6 bosons with Coulomb and harmonic forces in 2D

In the 2D continuum (ħ = 1), 6 bosons have H = Σ pᵢ²/2 + Σ (−1/rᵢⱼ + rᵢⱼ²/10), with 15 pairs. Bound the lowest energy E at zero total momentum.

Final and intermediate bounds are rounded outwards (lower ones down, upper ones up), with their coefficients rounded in the safe direction. Gaps come from the printed numbers.

1. Hall and Post's identity. At zero total momentum Σ pᵢ² = Σ (pᵢ − pⱼ)²/6, so H is 1/3 of a sum over pairs of h = −∇² − 3/r + 0.3r².

2. A Coulomb envelope. Positive powers of r are convex in 1/r, so they lie above their tangents, and −∇² − g/r ≥ −g²/(2ℓ + 1)² at angular momentum ℓ.
Touching at r = 0.2, h ≥ −∇² + 0.036 − 3.0048/r ≥ 0.036 − 3.0048²/1 ≥ −8.993.
So E ≥ 5(−8.993) ≥ −44.97.

3. Local energies. If φu > 0 and Q = r(h − ε)(φu)/φ ≥ 0, then h ≥ ε at that angular momentum, by Barta's inequality. The polynomial u is the series solution of Q = 0, cut off and rounded down.
ε = −13, φ = exp(−3.2r − 0.13r²): Q = −ru″ − (1 − 6.4r − 0.52r²)u′ + (0.2 + 3.28r − 1.664r² + 0.2324r³)u.
Then u = 1 + 0.2r gives Q ≥ 4.6r − 0.904r² − 0.101r³ + 0.0464r⁴ ≥ r(r − 3.4)²(0.214 + 0.0464r), term by term.
ε = −9.6, φ = exp(−3.2r − 0.13r²): Q = −ru″ − (1 − 6.4r − 0.52r²)u′ + (0.2 − 0.12r − 1.664r² + 0.2324r³)u.
Then u = 1 + 0.2r + 0.3r² gives Q ≥ 2.31r² + 0.175r³ − 0.453r⁴ + 0.0697r⁵ ≥ r²(r − 4.14)²(0.1241 + 0.0697r), term by term.
ε = −9.01, φ = exp(−3.2r − 0.13r²): Q = −ru″ − (1 − 6.4r − 0.52r²)u′ + (0.2 − 0.71r − 1.664r² + 0.2324r³)u.
Then u = 1 + 0.2r + 0.152r² + 0.0304r³ gives Q ≥ 0.002r + 0.0004r² + 0.5395r³ − 0.1807r⁴ − 0.01527r⁵ + 0.007064r⁶ ≥ r³(r − 3.73)²(0.03742 + 0.007064r), term by term.
ε = −8.969, φ = exp(−3.2r − 0.13r²): Q = −ru″ − (1 − 6.4r − 0.52r²)u′ + (0.2 − 0.751r − 1.664r² + 0.2324r³)u.
Then u = 1 + 0.2r + 0.14r² + 0.012r³ + 0.010r⁴ gives Q ≥ 0.009r + 0.0018r² + 0.0128r³ + 0.0812r⁴ + 0.0258r⁵ − 0.0139r⁶ + 0.00232r⁷ ≥ 0, as 0.0139² ≤ 4·0.0258·0.00232.
The first polynomial gives E ≥ 5(−13) = −65, and the last E ≥ 5(−8.969) ≥ −44.85.

4. A trial state. With all 6 in exp(−r²/2), the relative motion has the oscillator energy 5, half of it kinetic, and Σ⟨1/rᵢⱼ⟩ = 15·√(π/2) ≥ 18.799 and Σ⟨rᵢⱼ²⟩ = 15·2 = 30.

5. The upper bound. Stretching that state by t gives ⟨H⟩ ≤ 5/(2t²) − 18.799/t + 3t². At t = 0.264, E ≤ −35.12.

Result: −44.85 ≤ E ≤ −35.12. Relative to the trial state's kinetic energy, (5/2)/0.264² ≈ 35.9, the gaps are 27.4% (Coulomb envelope), 83.2% (first polynomial) and 27.1% (last polynomial). The pair's numerical solution, which guided each ε, would give −44.75 (uncertified).

Second case. 6 bosons have H = Σ pᵢ²/2 + Σ (−1/rᵢⱼ + rᵢⱼ²/2), with 15 pairs.

1. Hall and Post's identity. At zero total momentum Σ pᵢ² = Σ (pᵢ − pⱼ)²/6, so H is 1/3 of a sum over pairs of h = −∇² − 3/r + 3r²/2.

2. A Coulomb envelope.
Touching at r = 0.2, h ≥ −∇² + 0.18 − 3.024/r ≥ 0.18 − 3.024²/1 ≥ −8.965.
So E ≥ 5(−8.965) ≥ −44.83.

3. Local energies.
ε = −11.6, φ = exp(−3.2r − 0.3r²): Q = −ru″ − (1 − 6.4r − 1.2r²)u′ + (0.2 + 2.56r − 3.84r² + 1.14r³)u.
Then u = 1 + 0.2r gives Q ≥ 3.88r − 3.09r² + 0.372r³ + 0.228r⁴ ≥ r(r − 1.7)²(1.14 + 0.228r), term by term.
ε = −8.85, φ = exp(−3.2r − 0.3r²): Q = −ru″ − (1 − 6.4r − 1.2r²)u′ + (0.2 − 0.19r − 3.84r² + 1.14r³)u.
Then u = 1 + 0.2r + 0.28r² gives Q ≥ 0.01r + 0.002r² + 0.990r³ − 0.848r⁴ + 0.319r⁵ ≥ 0, as 0.848² ≤ 4·0.990·0.319.
ε = −8.791, φ = exp(−3.4r − 0.3r²): Q = −ru″ − (1 − 6.8r − 1.2r²)u′ + (0.4 − 1.569r − 4.08r² + 1.14r³)u.
Then u = 1 + 0.4r + 0.327r² + 0.0389r³ gives Q ≥ 0.003r + 0.0003r² + 0.5888r³ − 0.7992r⁴ + 0.2140r⁵ + 0.04434r⁶ ≥ r³(r − 1.33)²(0.3319 + 0.04434r), term by term.
The first polynomial gives E ≥ 5(−11.6) = −58, and the last E ≥ 5(−8.791) ≥ −43.96.

4. A trial state. As in the last case.

5. The upper bound. Stretching that state by t gives ⟨H⟩ ≤ 5/(2t²) − 18.799/t + 15t². At t = 0.26, E ≤ −34.30.

Result: −43.96 ≤ E ≤ −34.30. Relative to the trial state's kinetic energy, (5/2)/0.26² ≈ 37.0, the gaps are 28.5% (Coulomb envelope), 64.1% (first polynomial) and 26.1% (last polynomial). The pair's numerical solution would give −43.81 (uncertified).